The monomer–dimer gas on the stacked square–octagon lattice with two types of bond

The infinite stacked square–octagon lattice has sites A, B, C and D in each cell (r₁,r₂,r₃). With a bare letter meaning cell 0, the bonds of type 1 are the translates of A–A(0,0,1), A–B, A–C, B–B(0,0,1), B–D, C–C(0,0,1), C–D and D–D(0,0,1); those of type 2 are the translates of A–D(0,−1,0) and B–C(−1,0,0). Dimers cover bonds, no two sharing a site, with activity 2z on type 1 and z on type 2, where z = 1/2. Bound the pressure p = lim (ln Z)/N per site.

Bounds are rounded outwards (lower ones down, upper ones up). Gaps and percentages come from the printed numbers.

By Heilmann–Lieb the matching polynomial's roots are real, with squares x ≤ 4×8 = 32, as a path continues along bonds of total weight at most 8. So p is the mean of g(x) = ½ ln(1 + (1/2)x), whose derivatives alternate in sign. By Godsil, ⟨xᵏ⟩ counts closed walks of length 2k on the tree of self-avoiding paths, each outward step weighted by its activity over z.

From any site, the paths of 1, 2, … steps weigh 9, 64, 456, 3072, 21000, and the closed walks of 2, 4, … steps 9, 9² + 4×2×7 + 8 = 145, 9³ + 2×9×64 + 4×2×7² + 8² + 456 = 2793, then 58705 and 1299449.
With seven rings of 4 bonds per cell, of total weight 88, the mean first departs from that on the tree of all non-reversing paths at k = 4: 58881 − 8×88/4 = 58705.

For k = 0, 1, …, the moments mₖ = ⟨xᵏ⟩ begin 1, 9, 145, 2793, 58705, 1299449, 29765185, 698563385. The means of (32 − x)xᵏ begin 23, 143, 1847, 30671, 579111, 11817183.

A Gauss, Radau or Lobatto rule replaces the spectrum by a few weighted nodes with the same moments up to order K, fixing none, one or both ends of x's range as nodes. The others are the roots of a polynomial that is orthogonal under the weight which vanishes at those ends. The rule integrates a Hermite interpolant of g, whose remainder has one sign, so rules with a node at 0 give lower bounds and the others upper bounds.
K = 1: Lobatto gives (23/32) g(0) + (9/32) g(32), so p ≥ 0.398.
   Gauss gives g(9), so p ≤ 0.853.
K = 2: Radau gives (64/145) g(0) + (81/145) g(145/9), so p ≥ 0.615.
   Radau gives (529/593) g(143/23) + (64/593) g(32) ≈ 0.6303 + 0.1529, so p ≤ 0.784.
K = 3: Lobatto gives 0.3728 g(0) + 0.5801 g(1847/143) + (257/5458) g(32) ≈ 0 + 0.5828 + 0.0667, so p ≥ 0.649.
   Gauss, from the roots of 4x² − 93x + 257, gives 0.6559 g((93 − √4537)/8) + 0.3441 g((93 + √4537)/8) ≈ 0.314 + 0.413, so p ≤ 0.727.
K = 4: Radau, from the roots of x² − 30x + 173, gives (48/173) g(0) + 0.4887 g(15 − 2√13) + 0.2338 g(15 + 2√13) ≈ 0 + 0.3881 + 0.2915, so p ≥ 0.679.
   Radau, from the roots of 459x² − 9194x + 20303, gives 0.5881 g(2.527) + 0.39095 g(17.503) + 0.02097 g(32) ≈ 0.2402 + 0.4452 + 0.0297, so p ≤ 0.716.
K = 5: Lobatto, from the roots of 771x² − 20699x + 101984, gives 0.24811 g(0) + 0.46292 g(6.501) + 0.27944 g(20.35) + 0.0095343 g(32) ≈ 0 + 0.3349 + 0.3372 + 0.0135, so p ≥ 0.685.
   Gauss, from the roots of 771x³ − 28502x² + 258282x − 345151, gives 0.4686 g(1.610) + 0.36348 g(11.808) + 0.16788 g(23.550) ≈ 0.1384 + 0.3511 + 0.2138, so p ≤ 0.704.
K = 6: Radau, from the roots of 345151x³ − 15061485x² + 184686932x − 552774110, gives 0.1999 g(0) + 0.39213 g(4.4326) + 0.28074 g(14.813) + 0.12723 g(24.392) ≈ 0 + 0.22905 + 0.29885 + 0.16412, so p ≥ 0.6920.
   Radau, from the roots of 3997953x³ − 135460083x² + 1092231628x − 1244155042, gives 0.43069 g(1.3589) + 0.358973 g(10.3083) + 0.20609 g(22.215) + 0.004250 g(32) ≈ 0.11165 + 0.32615 + 0.25698 + 0.00602, so p ≤ 0.7008.

Gaps are relative to the last row's midpoint, p ≈ 0.696, and some odd K are skipped.
K | p ≥ | p ≤ | gap/p
6 | 0.6920 | 0.7008 | 1.3%
7 | 0.6933 | 0.6980 | 0.68%
8 | 0.6949 | 0.6973 | 0.34%
10 | 0.69570 | 0.69638 | 0.098%
12 | 0.69592 | 0.69612 | 0.029%
These rules and 12 exact moments took 0.9 s. The Mayer series begins 9/4 − 145/16 + 931/16 − 58705/128 ≈ −407.3, with growing terms. Over a range of z, K = 8 gives:
z | p ≥ | p ≤
1/8 | 0.322584 | 0.322609
1/4 | 0.48890 | 0.48925
1/2 | 0.6949 | 0.6973
1 | 0.9332 | 0.9430
2 | 1.194 | 1.222
5 | 1.560 | 1.628

The covered share of the sites is ρ = ⟨zx/(1 + zx)⟩. Its derivatives in x alternate too, and the rules without the top node are Padé approximants. These are the first few.
ρ ≤ 9z/(1 + 9z) ≤ 0.8182
ρ ≥ 81z/(9 + 145z) ≥ 0.4969
ρ ≤ (36z + 257z²)/(4 + 93z + 257z²) ≤ 0.7168
ρ ≥ (9z + 125z²)/(1 + 30z + 173z²) ≥ 0.6033
ρ ≤ (6939z + 144723z² + 345151z³)/(771 + 28502z + 258282z² + 345151z³) ≤ 0.6746
K = 12 gives 0.6500 ≤ ρ ≤ 0.6515. The Bethe approximation, which ignores rings, gives p ≈ 0.6947, and that lies 0.18% of p below the lower bound.